Glauber dynamics of the Ising model with mixed couplings on the three-leg tube

Every site of the three-leg tube (each site has 2 leg bonds and 2 rung bonds) has a spin + or −. A configuration's weight has a factor 5/3 per leg bond with equal spins and 3/5 per rung bond with equal spins. At rate 1 each site is redrawn given the rest. Bound the generator's least nonzero decay rate Δ, for all large periodic systems whose length is a multiple of 6 cells.

All bounds and ranges are rounded outwards (lower limits down, upper ones up). The percentage width comes from the printed bounds.

Dobrushin's bound. A one-site difference between two coupled copies heals at rate 1. It spreads to a neighbour no faster than its influence, the total variation by which it changes that neighbour's law. So Δ ≥ 1 − Σ influence. Throughout, outside neighbours are treated as independent, even if shared or adjacent, which only adds cases. A site's law, as one neighbour (the partner) changes, with one row for each value of its odds:
other neighbours | odds +:− without the partner | P(+) if the partner is +, − | influence
leg bond:
leg +, rung ++ | 3:5 | 1/2, 9/34 | 4/17
leg +, rung +− | 5:3 | 25/34, 1/2 | 4/17
leg +, rung −− | 125:27 | 625/706, 25/34 | 900/6001
leg −, rung ++ | 27:125 | 9/34, 81/706 | 900/6001
rung bond:
leg ++, rung + | 5:3 | 1/2, 25/34 | 4/17
leg ++, rung − | 125:27 | 25/34, 625/706 | 900/6001
leg +−, rung + | 3:5 | 9/34, 1/2 | 4/17
leg −−, rung + | 27:125 | 81/706, 9/34 | 900/6001
Here 1 − (2·4/17 + 2·4/17) gives Δ ≥ 1/17.

Pairs. Minus the generator is a sum H of projectors hₓ = 1 − (conditional average over site x), which commute unless adjacent, so H² ≥ H + Σ{h,h′} over bonds. Also {h,h′} ≥ −c(h + h′), with c the two sites' maximal correlation given the rest. The largest distinct values:
bond | their odds without each other | joint weights | c²
leg | 3:5, 3:5 | [[9,9], [9,25]] | 144²/(18·34·18·34) = 16/289
rung | 5:3, 5:3 | [[25,25], [25,9]] | 400²/(50·34·50·34) = 16/289
So the largest c on each bond equals the largest influence, and this gains nothing on Dobrushin.

The coefficient of h may depend on the other sites, which h leaves alone. An exact check shows {h,h′} + ah + a′h′ ≥ 0 with these a, listed by the site's odds without its partner, for partner +, −:
leg bond: 3:5 → 0.226, 0.255; 5:3 → 0.255, 0.226; 125:27 → 0.226, 0.139; 27:125 → 0.139, 0.226
rung bond: 5:3 → 0.226, 0.255; 125:27 → 0.139, 0.226; 27:125 → 0.226, 0.139; 3:5 → 0.255, 0.226
Over its bonds, a site's a add up, for example, to 2·0.226 + 2·0.226 = 0.904 amid leg ++, rung ++; 2·0.255 + 0.255 + 0.139 = 0.904 amid leg ++, rung +−; 0.255 + 0.139 + 2·0.255 = 0.904 amid leg +−, rung ++; 0.226 + 0.226 + 0.226 + 0.226 = 0.904 amid leg +−, rung +−; 0.255 + 0.139 + 2·0.255 = 0.904 amid leg +−, rung −−; 2·0.255 + 0.139 + 0.255 = 0.904 amid leg −−, rung +−; 2·0.226 + 2·0.226 = 0.904 amid leg −−, rung −−. The largest possible sum is 0.904, so Δ ≥ 0.096.

Clusters. A semidefinite program shares the products in H² among the bonds and the connected sets of k sites, so that each set's Σb{h,h′} + Σah is ≥ 0 for every boundary. Then Δ ≥ 1 − Σa, summed over the sets that contain a site.
k | shapes | boundary cases | Δ ≥ (each a constant) | Δ ≥ (each a depends on the neighbours) | unknowns in the latter | seconds
2 | 2 | 20 | 0.0588 | 0.0989 | 16 | 0.02
3 | 3 | 108 | 0.294 | 0.329 | 76 | 0.2
4 | 7 | 553 | 0.305 | 0.336 | 217 | 5
Without the positive products of non-neighbours, k = 4 gives 0.331.

Upper bound. Δ ≤ ⟨H²⟩/⟨H⟩ for any test function. Take Σεₓuₓ, with u = 1, −1 on +, − and ε having phases in multiples of π/3 whose differences have mean cosine 1 on leg bonds and −1/2 on rung bonds (averaging over the pattern's symmetric images gives every such bond that mean). With dₓ = hₓuₓ, the ratio is 1 + 2Σ_bonds Re(ε*ε′)⟨dd′⟩/Σ_sites |ε|²⟨d²⟩. Each average lies between its extremes over all boundary conditions of a surrounding patch:
patch | ⟨d²⟩ | ⟨dd′⟩ leg | ⟨dd′⟩ rung | Δ ≤
8 sites (0.02 s) | 0.75 to 0.827 | −0.183 to −0.155 | 0.157 to 0.174 | 0.436
10 sites (0.02 s) | 0.781 to 0.808 | −0.177 to −0.163 | 0.161 to 0.169 | 0.398
14 sites (0.05 s) | 0.793 to 0.801 | −0.173 to −0.17 | 0.164 to 0.166 | 0.371
20 sites (0.7 s) | 0.7981 to 0.7988 | −0.1719 to −0.1716 | 0.165 to 0.1652 | 0.364
Per cell, the last is 1 + (−6·0.1716 − 3·0.165)/(3·0.7988). So 0.336 ≤ Δ ≤ 0.364, a width of 7.7% of the upper bound.